A one-dimensional cluster A₃BC with contact forces

The real line holds three bosons A of mass 4, one particle B of mass 9 and one particle C of mass 2. H = Σpᵢ²/2mᵢ + Σgᵢⱼδ(xᵢ − xⱼ) over ten pairs (ħ = 1), where g(AA) = −1, g(AB) = −2, g(AC) = −3 and g(BC) = 0. Is A₃BC stable, and where is the bottom E of its spectrum?

Decimal bounds, including those on the margin of stability, are rounded outwards (lower ones down, upper ones up). Percentages come from the printed bounds.

A pair of reduced mass μ has the cusp exp(−κ|x|), with κ = −μg: κ(AA) = 1 × 2 = 2, κ(AB) = 2 × 36/13 = 72/13, κ(AC) = 3 × 4/3 = 4 and κ(BC) = 0 × 18/11 = 0. So A₂ is bound at −½ × 2 × 1 = −1, AB is bound at −½ × 72/13 × 2 = −72/13 and AC is bound at −½ × 4 × 3 = −6.

Hall–Post: the internal kinetic energy is the sum of the pairs' relative ones with weights (mᵢ + mⱼ)/23, and each weight divides that pair's energy. That gives E ≥ −3 × 1/(8/23) − 3 × (72/13)/(13/23) − 3 × 6/(6/23) = −144693/1352 ≥ −107.0215.

Barta: E is at least the least Hψ/ψ of any positive ψ. The product ψ of the ten cusps cancels every δ, and decays in each gap at the rate a = Σκ of the pairs spanning it. With vᵢ = −∂ᵢ ln ψ/mᵢ, the ten orderings up to reflection have
ordering | a | v | Hψ/ψ = −Σ½mv² | probability, rounded to sum to 1
AAABC | 176/13, 300/13, 372/13, 12 | −44/13, −31/13, −18/13, 24/13, 6 | −15118/169 | 0.0716
AAACB | 176/13, 300/13, 372/13, 216/13 | −44/13, −31/13, −18/13, 6, 24/13 | −15118/169 | 0.0517
AABAC | 176/13, 300/13, 228/13, 12 | −44/13, −31/13, 8/13, 18/13, 6 | −12814/169 | 0.1168
AABCA | 176/13, 300/13, 228/13, 176/13 | −44/13, −31/13, 8/13, 2, 44/13 | −10630/169 | 0.1035
AACAB | 176/13, 300/13, 248/13, 216/13 | −44/13, −31/13, 2, 8/13, 24/13 | −9190/169 | 0.0776
AACBA | 176/13, 300/13, 248/13, 176/13 | −44/13, −31/13, 2, 8/13, 44/13 | −10630/169 | 0.0952
ABAAC | 176/13, 248/13, 228/13, 12 | −44/13, −8/13, 5/13, 18/13, 6 | −10942/169 | 0.1413
ABACA | 176/13, 248/13, 228/13, 176/13 | −44/13, −8/13, 5/13, 2, 44/13 | −8758/169 | 0.1252
ACAAB | 176/13, 228/13, 248/13, 216/13 | −44/13, −2, −5/13, 8/13, 24/13 | −7318/169 | 0.1020
BAAAC | 216/13, 248/13, 228/13, 12 | −24/13, −8/13, 5/13, 18/13, 6 | −9502/169 | 0.1151
The least value, in AAABC and AAACB, proves E ≥ −15118/169 ≥ −89.4557. The probabilities go as 1/Πa, and averaging with their unrounded values gives E ≤ −63.1275.

The v need not be a gradient. Squaring ∂ᵢ + mᵢvᵢ proves E ≥ −max Σ½mv² whenever the separation speeds of two neighbours, before and after their exchange, add up to at least −2g: 2 for AA, 4 for AB, 6 for AC and 0 for BC. The optimum rounds to this, with v reversed and negated in mirror images.
ordering | v | Σ½mv²
AAABC | −3.05, −2.05, −1.05, 1.68, 4.73 | 64.2887
AAACB | −3.05, −2.05, −1.05, 4.73, 1.68 | 64.2887
AABAC | −3.13, −2.13, 0.4, 1.67, 5.43 | 64.4503
AABCA | −3.31, −2.31, 0.5, 1.52, 3.76 | 64.295
AACAB | −3.64, −2.64, 0.77, 0.99, 2.18 | 64.3773
AACBA | −3.43, −2.43, 1.69, 0.67, 3.48 | 64.43655
ABAAC | −3.23, −0.86, 0.61, 1.61, 5.84 | 64.228
ABACA | −3.47, −0.86, 0.33, 2.21, 3.98 | 64.1927
ACAAB | −4.11, −2.8, −0.21, 0.79, 2.18 | 64.3464
BAAAC | −2.1, −0.47, 0.53, 1.53, 6.22 | 64.2188
In ABAAC, for instance, AB has 2.37 + 1.63 = 4 with BAAAC, BA has 1.47 + 2.53 = 4 with AABAC, AA has 2 × 1 = 2 and AC has 4.23 + 1.77 = 6 with ABACA. Hence E ≥ −64.4503.

For an upper bound, let the rate in a gap depend freely on the two groups that it separates: a = 13.8 for A–A₂BC, 17.9 for B–A₃C, 11.4 for C–A₃B, 22.9 for A₂–ABC, 20.4 for AB–A₂C, 18.3 for AC–A₂B and 27.1 for BC–A₃.
ordering | probability, rounded to sum to 1 | v | Σ½mv² | contacts Σga
AAABC | 0.0858 | −3.45, −2.275, −1.05, 157/90, 5.7 | 82.55 | −13.8 − 22.9 − 54.2 = −90.9
AAACB | 0.0546 | −3.45, −2.275, −1.05, 4.6, 179/90 | 75.32 | −13.8 − 22.9 − 81.3 = −118
AABAC | 0.1270 | −3.45, −2.275, 23/45, 1.725, 5.7 | 73.77 | −13.8 − 45.8 − 36.6 − 34.2 = −130.4
AABCA | 0.1049 | −3.45, −2.275, 23/45, 2.25, 3.45 | 64.20 | −13.8 − 45.8 − 41.4 = −101
AACAB | 0.0725 | −3.45, −2.275, 1.25, 0.625, 179/90 | 54.30 | −13.8 − 68.7 − 61.2 − 35.8 = −179.5
AACBA | 0.0941 | −3.45, −2.275, 1.25, 11/15, 3.45 | 61.94 | −13.8 − 68.7 − 27.6 = −110.1
ABAAC | 0.1426 | −3.45, −11/15, 0.525, 1.725, 5.7 | 65.22 | −27.6 − 40.8 − 18.3 − 34.2 = −120.9
ABACA | 0.1178 | −3.45, −11/15, 0.525, 2.25, 3.45 | 55.64 | −27.6 − 40.8 − 54.9 − 41.4 = −164.7
ACAAB | 0.0908 | −3.45, −2.25, −0.525, 0.625, 179/90 | 48.00 | −41.4 − 54.9 − 20.4 − 35.8 = −152.5
BAAAC | 0.1099 | −179/90, −0.625, 0.525, 1.725, 5.7 | 57.57 | −35.8 − 20.4 − 18.3 − 34.2 = −108.7
The unrounded entries give E ≤ −63.6053, and sums of 3, 8 and 24 such functions, with identical particles told apart and then symmetrized, give −63.6947, −63.8462 and −63.8990 (3.9 s).

Against E ≤ −63.8990, relative gaps are 67% for Hall–Post, 40% for Barta and 0.64% for the unrounded v, whose bound is −64.3102 (30 ms). Uncertified, the optimum's multipliers (and the trial state) give probability 0.146 (0.144) to ABAAC, 0.143 (0.136) to AABAC and 0.107 (0.115) to ABACA, the trial state's three likeliest orderings, while ⟨δ⟩ is 6.37 (6.43) for AA, 8.34 (8.35) for AB, 6.61 (6.48) for AC and 5.65 (5.72) for BC.

The same bound on the fragments gives thresholds of at least −33.7598 for A + A₂BC, at least −33.2188 for B + A₃C, at least −29.2353 for C + A₃B, at least −22.3709 for AB + A₂C, at least −20.9509 for AC + A₂B, at least −13.2932 for A₂ + ABC and −4 for BC + A₃. So A₃BC is stable, by at least 30.1392, or about 47% of |E|.